Two-electron density-matrix bounds for CaCH₃, (3e, 5o)

The model geometry is C3v, with these bond lengths in Å: Ca–C 2.35; each C–H 1.10. Angle: H1–C–H2 106°. H is the Coulomb Hamiltonian of 3 electrons in the 5 natural orbitals of a ²A′ CASSCF/cc-pVDZ solution, with 13 inner orbitals (10 a′, 3 a″) kept full. This finite model is defined by its integrals in double precision, and its lower bounds say nothing about the continuum.

Orbitals (Cs labels; main atomic weights; outer means beyond the valence shells):
1 (a′): σ(Ca–C); C 2p 61%, C 2s 22%
2 (a′): on Ca; Ca 4s 75%, Ca 4p 17%
3 (a′): partly outer
4 (a′), 5 (a″): partly outer C d

The determinant Φ with occupations |21000⟩ and unpaired spins up lies at −716.3403 hartree. E is H's lowest doublet eigenvalue, in millihartree (mEh) from there, and −E will be called the correlation energy. How closely does each positivity condition bound E, and what does it forbid?

Energy bounds are rounded outwards (lower ones down, upper ones up). The gaps and percentages that follow come from the printed numbers, and are rounded up where marked ≤.

⟨H⟩ is linear in the one- and two-electron density matrices (the moments), so its minimum under conditions that every state obeys is a lower bound, here certified in interval arithmetic. The minimizing moments are called the optimum. With annihilators a, occupations n = a†a and their total N, ⟨B†B⟩ ≥ 0 for any linear combination B of monomials aa (D), a†a† (Q) or a†a (G). With S_z = S = 1/2, the sum rules are ⟨X(N↑ − 2)⟩ = ⟨X(N↓ − 1)⟩ = ⟨XS₊⟩ = 0 for X = 1 or a†a. They fix 1 ↑↑, 2 ↑↓ and 0 ↓↓ electron pairs, and 3, 12 and 6 hole pairs. The 273 distinct moments fill blocks of these sizes.
operators | A′ | A″
D, Q, ΔS_z = 0 | 17 | 8
D, Q, ΔS_z = ±1 | 6 | 4
G, ΔS_z = 0 | 34 | 16
G, ΔS_z = ±1 | 17 | 8

H couples Φ by V = 124 mEh to a function with occupations |01200⟩ that lies Δ = 1384 above it, so those two alone reach about Δ/2 − √(V² + Δ²/4) = −11. Full CI (24 ²A′ functions) gives a state Ψ with the leading weights |21000⟩ 0.986, |01200⟩ 0.0076, |01020⟩ 0.0021, |01002⟩ 0.0021, |02100⟩ 0.0011, |10200⟩ 0.00043 and occupations 1.973, 1.001, 0.018, 0.004, 0.004. Ψ proves E ≤ −20.6443 and is numerically exact, so a lower bound's gap to that is its own slack. Among cheaper upper bounds, CISD (20 functions) gives −20.6442, with excitations counted by orbital occupations.

In the ladder, Pauli caps each spin orbital at one electron. An eigenvalue is the least value of a condition's mean square over B with coefficients of norm 1, and the last column has those below −10⁻⁵ of the next two conditions, at each optimum.
conditions | E ≥ | gap | gap over −E | seconds | eigenvalues
D | −163.2 | 142.5557 | 691% | 0.03 | Q −0.50, G −0.77
D+Pauli | −163.2 | 142.5557 | 691% | 0.04 | Q −0.50, G −0.77
DQ | −20.968 | 0.3237 | 1.6% | 0.05 | G −0.0012
DG | −20.6444 | 0.0001 | ≤ 0.00049% | 0.07 | –
DQG | −20.6444 | 0.0001 | ≤ 0.00049% | 0.09 | –

The D+Pauli optimum violates Q, for example on orbital 2 [on Ca]. For B = a†₂↑a†₂↓, B†B = (1−n₂↑)(1−n₂↓) = 1 − n₂↑ − n₂↓ + n₂↑n₂↓ has the mean 0.001 in Ψ, but −0.388 in that optimum. In all, Q closes 99.8% of the D+Pauli gap. Imposing this inequality alone gives E ≥ −85.8, or 54% of the gain from Q.

The DQ optimum violates G, for example on orbitals 1 [σ(Ca–C)] and 2 [on Ca]. Take B₁ = a†₂↑a₁↓ and B₂ = a†₁↑a₁↓.
rounded mean of | Ψ | DQ
B₁†B₁ = n₁↓(1−n₂↑) = n₁↓ − n₁↓n₂↑ | 0.0000 | 0.0002
B₂†B₂ = (1−n₁↑)n₁↓ = n₁↓ − n₁↑n₁↓ | 0.0001 | −0.0001
B₁†B₂ = −n₁↓a†₁↑a₂↑ | 0.0000 | −0.0006
The last column's −0.0001 for B₂ is already impossible, and the cross term makes it worse. For B = B₁ + B₂, ⟨B†B⟩ = 0.0002 − 0.0001 − 2×0.0006 = −0.0011, against 0.0001 in Ψ. In all, G closes 99.97% of the DQ gap. Imposing this 2×2 block alone gives E ≥ −20.939, or 9.0% of the gain from G. All of G on these 2 orbitals gives E ≥ −20.855, or 35% of that gain.

The optima's moments, here and above, are uncertified. In this selection, n with no arrow counts both spins.
rounded mean of | Ψ | DQG | DQ
n₁ | 1.973 | 1.973 | 1.972
n₂ | 1.001 | 1.001 | 1.000
n₃ | 0.018 | 0.018 | 0.018
n₄, n₅ | 0.004 | 0.004 | 0.004
a†₃↑a†₃↓a₁↓a₁↑ | −0.087 | −0.087 | −0.087
a†₄↑a†₄↓a₁↓a₁↑ | −0.046 | −0.046 | −0.048
a†₄↑a†₄↓a₃↓a₃↑ | 0.004 | 0.004 | 0.004

So −20.6444 ≤ E ≤ −20.6443.